Weighted clusters for the spin-1/2 XXZ model on a modulated body-centred cubic lattice, J = (0.5, 0.3, 1, −1), Δ = 0.5

Spins 1/2 sit on an infinite body-centred cubic lattice with a periodic pattern of couplings. Its 3D cell has four sites (A1, A2, B, C), and B(0,1,0) is B shifted by (0,1,0) cells. Each cell's 16 bonds form four symmetry classes:
class 1, J₁ = 0.5: A1–B, A1–B(0,1,0), A2–B, A2–B(0,1,0) (making one-dimensional strands)
class 2, J₂ = 0.3: A1–C(1,0,−1), A1–C(1,−1,−1), A2–C(−1,0,0), A2–C(−1,−1,0) (making one-dimensional strands)
class 3, J₃ = 1: A1–C(0,0,−1), A1–C(0,−1,−1), A2–C, A2–C(0,−1,0) (making one-dimensional strands)
class 4, J₄ = −1: A1–B(1,0,0), A1–B(1,1,0), A2–B(−1,0,0), A2–B(−1,1,0) (making one-dimensional strands)
H = Σ J (SˣᵢSˣⱼ + SʸᵢSʸⱼ + Δ SᶻᵢSᶻⱼ) counts each bond once, with Δ = 0.5 and ħ = 1. Bound the ground-state energy per site, e.

Bounds are rounded outwards (lower ones down, upper ones up). Gaps and percentages come from the printed numbers.

Let t₁, t₂, t₃, t₄ be the means of ⟨SˣSˣ + SʸSʸ⟩ over each class and z₁, z₂, z₃, z₄ those of ⟨SᶻSᶻ⟩ over each class. Then e = 0.5 t₁ + 0.3 t₂ + t₃ − t₄ + 0.25 z₁ + 0.15 z₂ + 0.5 z₃ − 0.5 z₄. One bond splits by its total Sᶻ, with levels −0.3125, 0.1875, 0.0625 in class 1; −0.1875, 0.1125, 0.0375 in class 2; −0.625, 0.375, 0.125 in class 3; −0.375, 0.625, −0.125 in class 4. Term by term, e ≥ −0.3125 − 0.1875 − 0.625 − 0.375 = −1.5000.

Any state bounds e from above. These repeat a unit along the given cell vectors, perhaps with commuting or disjoint gates on top, so that interval arithmetic can evaluate them on the infinite lattice.
optimized unit | repeated by | e ≤
eight unentangled spins | (2,0,0) (0,1,0) (0,0,1) | −0.5537
eight spins with 32 commuting gates exp(−iθSᶻSᶻ), one a bond, in local axes | (2,0,0) (0,1,0) (0,0,1) | −0.6085
one 16-site cluster | (2,0,0) (0,2,0) (0,1,−1) | −0.5946
one 16-site cluster joined by four 4-site gates | (2,0,0) (0,2,0) (0,0,1) | −0.6097

For Anderson's cluster bound, spread one cell's total couplings, 2 for t₁, 1.2 for t₂, 4 for t₃, −4 for t₄, 1 for z₁, 0.6 for z₂, 2 for z₃ and −2 for z₄, over the matching terms in a cluster, to make an operator W. Averaged over its symmetry copies, ⟨W⟩ = 4e in the ground state, so e ≥ λ/4 for its lowest eigenvalue λ. The weights can be tuned, and other terms added with weights that cancel over equivalent places, since neither changes that average. These are six of 50 clusters tried with tuned weights, each the best trade-off of bound and simplicity in its size range, except V, picked as a weaker contrast:
I, A1 with four of its eight neighbours and one further site: A1, B, B(0,1,0), A1(−1,0,0), C(0,0,−1), C(0,−1,−1)
II, A1 with six of its eight neighbours and one further site: A1, B, B(0,1,0), A1(−1,0,0), C(0,0,−1), C(0,−1,−1), B(1,0,0), B(1,1,0)
III, A1 with six of its eight neighbours and three further sites: A1, B, B(0,1,0), A1(−1,0,0), C(0,0,−1), C(0,−1,−1), B(1,0,0), B(1,1,0), A1(0,1,0), A1(0,−1,0)
IV, a square with eight of its 20 neighbours: A1, C(0,0,−1), A1(−1,0,0), C(0,−1,−1), A2(0,0,−1), A2(1,0,−1), B, B(0,1,0), A1(0,1,0), A1(0,−1,0), B(1,0,0), B(1,1,0)
V, a class-3 square with six of its 22 neighbours and two further sites: A1, C(0,0,−1), A2(0,0,−1), C(0,−1,−1), A1(−1,0,0), A2(1,0,−1), B, B(0,1,0), B(0,0,−1), B(0,1,−1), A2, A1(0,0,−1)
VI, a square with ten of its 20 neighbours: A1, C(0,0,−1), A1(−1,0,0), C(0,−1,−1), A2(0,0,−1), A2(1,0,−1), B, B(0,1,0), A1(0,1,0), A1(0,−1,0), C(1,0,−1), C(1,−1,−1), B(1,0,0), B(1,1,0)

The table has certified lower bounds on e, with the number of free weights in brackets. The gap is from a row's best bound to the best trial state's energy, relative to that energy's magnitude, 0.6097.
cluster | sites | bonds by class | equal weights | tuned weights | added pair terms | added four-site terms | gap | seconds
I | 6 | 2+2+2+2 | −0.7510 | none free | none free | none free | 23% | 0.1
II | 8 | 2+2+2+4 | −0.7165 | −0.6948 (2) | −0.6948 (4) | −0.6948 (5) | 14% | 0.5
III | 10 | 4+2+4+6 | −0.7269 | −0.6798 (8) | −0.6791 (10) | not run | 11% | 0.6
IV | 12 | 4+4+6+6 | −0.7604 | −0.6702 (12) | −0.6669 (20) | not run | 9.4% | 3
V | 12 | 8+4+4+4 | −0.8258 | −0.7456 (2) | none free | not run | 22% | 1
VI | 14 | 4+8+8+6 | −0.7998 | −0.6693 (18) | −0.6620 (32) | not run | 8.6% | 27
On VI, tuned weights close 69% of the gap from −0.7998 and added pair terms 3.8%. The 10 sites of III beat the 12 of V by 0.0665.

Number the sites of III from 1 to 10. Each row's terms share its weight evenly.
for | terms | equal weight | mean in a ground state of that W | tuned weight
t₁ | 1–2, 1–3 | 1 | −0.221 | 1.86
t₁ | 2–10, 3–9 | 1 | −0.203 | 0.14
t₂ | 4–5, 4–6 | 1.2 | 0.093 | 1.2
t₃ | 1–5, 1–6 | 2 | −0.261 | 3.48
t₃ | 5–9, 6–10 | 2 | −0.388 | 0.52
t₄ | 1–7, 1–8 | −4/3 | 0.262 | −1.73
t₄ | 2–4, 3–4 | −4/3 | 0.342 | −2.54
t₄ | 7–10, 8–9 | −4/3 | 0.243 | 0.27
z₁ | 1–2, 1–3 | 0.5 | −0.049 | 0.84
z₁ | 2–10, 3–9 | 0.5 | −0.060 | 0.16
z₂ | 4–5, 4–6 | 0.6 | −0.008 | 0.6
z₃ | 1–5, 1–6 | 1 | −0.077 | 1.82
z₃ | 5–9, 6–10 | 1 | −0.157 | 0.18
z₄ | 1–7, 1–8 | −2/3 | −0.027 | 0.08
z₄ | 2–4, 3–4 | −2/3 | −0.128 | −2.29
z₄ | 7–10, 8–9 | −2/3 | −0.031 | 0.21
Equal weights let t₃ be −0.388 on 5–9 but −0.261 on the equivalent 1–5. Tuning gives these two terms the weights 0.26 and 1.7, and both means become −0.304 in a mixture of the tuned W's lowest states. For total Sᶻ = 0, 1, 2, 3, 4, W's lowest levels are −2.7201, −2.7198, −2.6507, −2.4899, −2.1000, and no other sector goes below the least of them. With these rounded weights, interval Cholesky factorization proves W ≥ −2.7202, so e ≥ −0.6801. The table's −0.6798 comes from a separate certificate, with the weights tuned to seven decimals.

That optimum still tells apart operators that the lattice makes equivalent. Added terms equalize the set below, the best of up to four tried, using one of the two further free weights.
added terms | mean beforehand | weight
SˣSˣ + SʸSʸ on 2–3 | 0.261 | −0.113
SˣSˣ + SʸSʸ on 7–8 | 0.309 | 0.113
The 16 earlier weights are now 1.81, 0.19, 1.2, 3.456, 0.544, −1.822, −2.492, 0.314, 0.856, 0.144, 0.6, 1.808, 0.192, 0, −2.246, 0.246. With this rounding, W ≥ −2.7165, so e ≥ −0.6792, a gain of 0.0009. The table's −0.6791 comes from a separate certificate, with all ten free weights tuned to seven decimals.

The best lower bound is the table's entry for VI with added pair terms, whose certificate isn't printed. So −0.6620 ≤ e ≤ −0.6097, which is 0.0560 to 0.1083 below the unentangled state's −0.5537. Diagonalizing 16 sites with periods (2,0,0) (0,2,0) (0,0,1) gives an uncertified −0.6485.
uncertified mean | optimum of cluster VI | best trial state | difference × coefficient in e
t₁ | −0.2399 | −0.2320 | 0.0040
t₂ | 0.1290 | 0.1878 | 0.0176
t₃ | −0.2923 | −0.2807 | 0.0116
t₄ | 0.2526 | 0.2426 | 0.0100
z₁ | −0.0369 | −0.0064 | 0.0076
z₂ | −0.0038 | 0.0007 | 0.0007
z₃ | −0.0760 | −0.0628 | 0.0066
z₄ | −0.0240 | −0.0121 | −0.0060
The last column adds up to 0.0521, which differs from cluster VI's gap of 0.0523 owing to rounding.

Retuning cluster IV, without added terms, at other values of Δ gives these bounds, beside some of its uncertified means:
Δ | e ≥ | z₁ | z₂ | z₃ | z₄
−0.1 | −0.6512 | −0.02 | 0.01 | −0.05 | −0.07
0.1 | −0.6510 | −0.02 | −0.001 | −0.06 | −0.06
0.3 | −0.6575 | −0.03 | −0.02 | −0.07 | −0.04
0.7 | −0.6889 | −0.05 | −0.04 | −0.09 | −0.02
0.9 | −0.7151 | −0.07 | −0.04 | −0.11 | 0.01
1.3 | −0.8412 | −0.18 | 0.12 | −0.18 | 0.18
Used as a trial state at another Δ, the original ground state has energy e + (0.5 z₁ + 0.3 z₂ + z₃ − z₄)(Δ − 0.5), which can't be below that row's bound. Since e ≤ −0.6097, Δ = 0.9 gives 0.5 z₁ + 0.3 z₂ + z₃ − z₄ ≥ (−0.7151 + 0.6097)/0.4 ≥ −0.264 and Δ = −0.1 gives 0.5 z₁ + 0.3 z₂ + z₃ − z₄ ≤ (−0.6512 + 0.6097)/(−0.6) ≤ 0.070.